When do the charges 2 and −3 bind the state (2,0,0)?

An electron in ℝ³ has H = −½Δ − 2/r_A + 3/r_B in atomic units, with A and B fixed R apart. In ξ = (r_A+r_B)/R and η = (r_B−r_A)/R, that state has axial angular momentum m = 0, 2 nodes in ξ and no node in η. We enclose the critical distance R* beyond which its energy E is negative.

Bounds are rounded outwards (lower ones down, upper ones up). Gaps and percentages come from the printed bounds, and the last table's shares are rounded down.

Far apart it is A's n = 3 parabolic state with n₁ = 2 and n₂ = 0, and E ≈ −2/9 + 3/R − 27/(2R²), whose first two terms cancel at R = 13.5. By scaling, a level once bound stays so as R grows. At zero energy, 2r_Ar_B·H splits into X = −∂(ξ²−1)∂ + Rξ and Y = −∂(1−η²)∂ − 5Rη. The state is bound exactly when X's third eigenvalue α and Y's lowest β have α + β < 0.
Put κ² = 2R and x = κ(ξ−1). Expand in Laguerre functions, f = e^(−x/2) Σ cₖLₖ(x). X is the diagonal κ(2k+1) + κ²/2 + ¼, plus D†D with D = x d/dx + ½. D†D is a sum of squares, Σ ¼[k·cₖ₋₁ − (k+1)cₖ₊₁]². On series Σ (2l+1)uₗPₗ(η) of Legendre polynomials, Y has the form Σ [(2l+1)(l²+l−5R)uₗ² + 5R(l+1)(uₗ−uₗ₊₁)²]. Dropping squares lowers every eigenvalue, setting coefficients to zero raises it, and the negative pivots of Gaussian elimination count a form's negative eigenvalues. Forms are shown rounded, but their pivots come from the exact ones.

Take κ = 3.9, so R = 7.605, and drop the squares that reach k ≥ 6 or l ≥ 6. X − 30 leaves a tail ≥ 28.5 and
−18.25c₀² − 10.45c₁² − 2.645c₂² + 5.155c₃² + 12.96c₄² + 20.76c₅² + 0.25c₁² + 0.25(c₀ − 2c₂)² + 0.25(2c₁ − 3c₃)² + 0.25(3c₂ − 4c₄)² + 0.25(4c₃ − 5c₅)²,
with the pivots −18.0 (c₀), −9.20 (c₁), 0.619 (c₂), 11.6 (c₃), 2.41 (c₄), 24.9 (c₅), so α ≥ 30. Y + 30 leaves a tail ≥ 33.9 and this matrix:
l | diagonal | to l+1 | pivot
0 | 30 | −38.03 | 30.0
1 | 96 | −76.05 | 47.8
2 | 180 | −114.1 | 59.0
3 | 294 | −152.1 | 73.5
4 | 450 | −190.1 | 135
5 | 431.9 | – | 164
With no negative pivot, β ≥ −30, so R* ≥ 7.605.

Take κ = 4, so R = 8, and zero the coefficients with k ≥ 6 or l ≥ 6. X − 31.5 leaves the form
−19.25c₀² − 11.25c₁² − 3.25c₂² + 4.75c₃² + 12.75c₄² + 20.75c₅² + 0.25c₁² + 0.25(c₀ − 2c₂)² + 0.25(2c₁ − 3c₃)² + 0.25(3c₂ − 4c₄)² + 0.25(4c₃ − 5c₅)² + 0.25(5c₄)² + 0.25(6c₅)²,
with the pivots −19.0 (c₀), −10.0 (c₁), 0.0132 (c₂), 11.2 (c₃), −661 (c₄), 33.8 (c₅), so α < 31.5. Y + 31.5 leaves this matrix:
l | diagonal | to l+1 | pivot
0 | 31.5 | −40 | 31.5
1 | 100.5 | −80 | 49.7
2 | 187.5 | −120 | 58.7
3 | 304.5 | −160 | 59.4
4 | 463.5 | −200 | 32.3
5 | 676.5 | – | −562
With one negative pivot, β < −31.5, so R* < 8.

With R tuned, longer cuts close in on R*:
Laguerre terms | Legendre terms | R* ≥ | R* < | gap/R* | time
4 | 2 | 4.3 | 18.6 | 184% | 6 ms
4 | 4 | 6.24 | 8.31 | 27% | 6 ms
6 | 6 | 7.709 | 7.805 | 1.2% | 8 ms
9 | 8 | 7.78906 | 7.78937 | 0.0040% | 10 ms
13 | 10 | 7.78931502 | 7.78931600 | 1.3×10⁻⁵% | 20 ms
The estimate 13.5 was 73% too large.

Past 7.79, separation at E < 0 encloses the energy:
R | E | share of −2/9, at least | large-R series
8.6 | [−0.0103, −0.0102] | 4.5% | −0.0559
10 | [−0.0269, −0.0268] | 12% | −0.0572
12 | [−0.0475, −0.0474] | 21% | −0.0660
16 | [−0.0791, −0.0790] | 35% | −0.0875
23 | [−0.115, −0.114] | 51% | −0.117
39 | [−0.154, −0.153] | 68% | −0.154